Ising model on the triangular lattice: how to share the energy among clusters

The infinite triangular lattice consists of the integer points (x, y), with metric R² = x² + xy + y². Each site has a spin σ = ±1, and H = Σ J σᵢσⱼ − Σ h σᵢ, counting each pair once, with couplings labelled by symmetry class.

class | R² | example | pairs per site
1 | 1 | (0,0) to (1,0) | 3
3 | 4 | (0,0) to (2,0) | 3
4 | 7 | (0,0) to (2,1) | 6

Bound the ground-state energy per site, E₀, for (J₁, J₃, J₄, h) = (6, 1, 1, 10), (5, −1, 1, 4) and (10, 1, −2, 18).

With spatial averages M = ⟨σ⟩ and C = ⟨σᵢσⱼ⟩, the energy per site is E = 3J₁C₁ + 3J₃C₃ + 6J₄C₄ − hM. If a cluster's energy ε averages to E over its symmetry images, then E₀ ≥ min ε. Equal shares divide each coefficient by the number of such terms in the cluster. Optimized shares, from a linear program, move weight between terms that are congruent under the lattice's symmetries. Consistent marginals also allow differences of congruent products that are not in H, which average to zero too. Every bound is checked exactly on all states. The clusters need not be nested, and a site's letter also stands for its value.

sites | cluster | terms in M, C₁, C₃, C₄ | states up to symmetry
6 | a (1,0), b (3,0), c (0,1), d (3,1), e (0,3), f (1,3) | 6, 3, 3, 6 | 16
8 | a (0,−1), b (2,−1), c (−1,0), d (0,0), e (1,0), f (2,0), g (−1,1), k (1,1) | 8, 11, 4, 6 | 88
9 | a (1,0), b (2,0), c (3,0), d (0,1), e (3,1), f (0,2), g (2,2), k (0,3), l (1,3) | 9, 9, 6, 12 | 104
13 | a (2,−1), b (0,0), c (1,0), d (2,0), e (3,0), f (0,1), g (1,1), k (2,1), l (−1,2), m (0,2), o (1,2), p (2,2), r (0,3) | 13, 24, 15, 12 | 828

The 6-site cluster can be checked by hand. The table below lists its states up to symmetry, with their sums of the terms in M, C₁, C₃, C₄, and their energies.
For (6, 1, 1, 10), equal shares for (M, C₁, C₃, C₄) are (−5/3, 6, 1, 1), which gives ε₁ ≥ −19.
For (5, −1, 1, 4), equal shares are (−2/3, 5, −1, 1), which gives ε₂ ≥ −18.
For (10, 1, −2, 18), equal shares are (−3, 10, 1, −2), which gives ε₃ ≥ −45.

abcdef | sums of its terms | 3ε₁ | 3ε₂ | ε₃
++++++ | 6, 3, 3, 6 | 51 | 42 | 3
+++++− | 4, 1, 1, 2 | 7 | 10 | −5
++++−− | 2, 3, −1, −2 | 35 | 38 | 27
+++−+− | 2, −1, 3, −2 | −25 | −34 | −9
+++−−+ | 2, −1, −1, 2 | −25 | −10 | −21
+++−−− | 0, 1, 1, −2 | 15 | 6 | 15
++−−++ | 2, −1, −1, −2 | −37 | −22 | −13
++−−+− | 0, −3, 1, −2 | −57 | −54 | −25
++−−−− | −2, −1, 3, −2 | −5 | −26 | 3
+−++−− | 0, 1, −3, −2 | 3 | 18 | 11
+−+−−− | −2, 3, −1, −2 | 55 | 46 | 39
+−−++− | 0, −3, −3, 6 | −45 | −18 | −45
+−−+−− | −2, −1, −1, 2 | −5 | −2 | −9
+−−−−+ | −2, −1, −1, −2 | −17 | −14 | −1
+−−−−− | −4, 1, 1, 2 | 47 | 26 | 19
−−−−−− | −6, 3, 3, 6 | 111 | 66 | 39

For (6, 1, 1, 10), take σ = −1 only where x − y ≡ 0 mod 3 (3-site √3×√3 cell). Its moments (M, C₁, C₃, C₄) are (1/3, −1/3, −1/3, −1/3), so E₀ ≤ −37/3. The table gives a lowest state of each cluster under equal shares, and its lower bounds. Gaps, in brackets, are relative to the ordering energy (a uniformly random configuration’s energy minus this one’s), 37/3. An entry “same” repeats the bound to its left.

sites | lowest state | equal | optimized | marginals
6 | ++−−+− | −19 (54%) | same | same
8 | +−+−+++− | −156/11 (15%) | −37/3 | same
9 | ++−−++−−+ | −145/9 (31%) | −62/5 (0.54%) | −37/3
13 | ++−−+−+−+−−++ | −1142/65 (42%) | −37/3 | same

So E₀ = −37/3. On 8 sites equal shares pick +−+−+++−, which, averaged over the cluster's symmetries, gives ⟨ad⟩ = −1 but ⟨ac⟩ = 0, although these are congruent. On 9 sites optimized shares still allow ++−−++−−+ (3/5), ++−−−++−+ (3/20), +−+++−−++ (1/10) and +−+−−−−++ (3/20), which give ⟨afg⟩ = 1/2 but ⟨acf⟩ = 1/10.

For (5, −1, 1, 4), take σ = −1 only where y ≡ 0 mod 2 (2-site cell). Its moments are (0, −1/3, 1, −1/3), so E₀ ≤ −10. Gaps, in brackets, are relative to the ordering energy, 10.

sites | lowest state | equal | optimized | marginals
6 | ++−−+− | −18 (80%) | same | same
8 | ++−−−−++ | −130/11 (18%) | −10 | same
9 | ++−−++−−+ | −118/9 (31%) | −56/5 (12%) | −358/33 (8.5%)
13 | ++−−+−+−+−−++ | −1561/130 (20%) | −10 | same

So E₀ = −10. On 8 sites equal shares pick ++−−−−++, which gives ⟨ak⟩ = 1 but ⟨af⟩ = −1. On 9 sites optimized shares still allow ++−−++−−+ (3/5), ++−−−++−+ (3/20), +−+++−−+− (1/5) and +−+−−−−++ (1/20), which give ⟨abg⟩ = −3/10 but ⟨acd⟩ = 1/10.

For (10, 1, −2, 18), take σ = −1 only where x − y ≡ 0, 1 mod 4 (4-site cell). Its moments are (0, −1/3, −1/3, 1/3), so E₀ ≤ −15. Gaps, in brackets, are relative to the ordering energy, 15.

sites | lowest state | equal | optimized | marginals
6 | +−−++− | −45 (200%) | same | same
8 | +−−−+++− | −287/11 (74%) | −519/31 (12%) | −111/7 (5.7%)
9 | +−++−−++− | −73/3 (62%) | −117/5 (56%) | same
13 | ++−+−−+++−+−+ | −2633/130 (35%) | −537/34 (5.3%) | −15

So E₀ = −15. On 8 sites equal shares pick +−−−+++−, which gives ⟨cd⟩ = 1 but ⟨ac⟩ = −1.

The linear programs for the two largest clusters took 0.06 s on 9 sites and 0.6 s on 13 sites.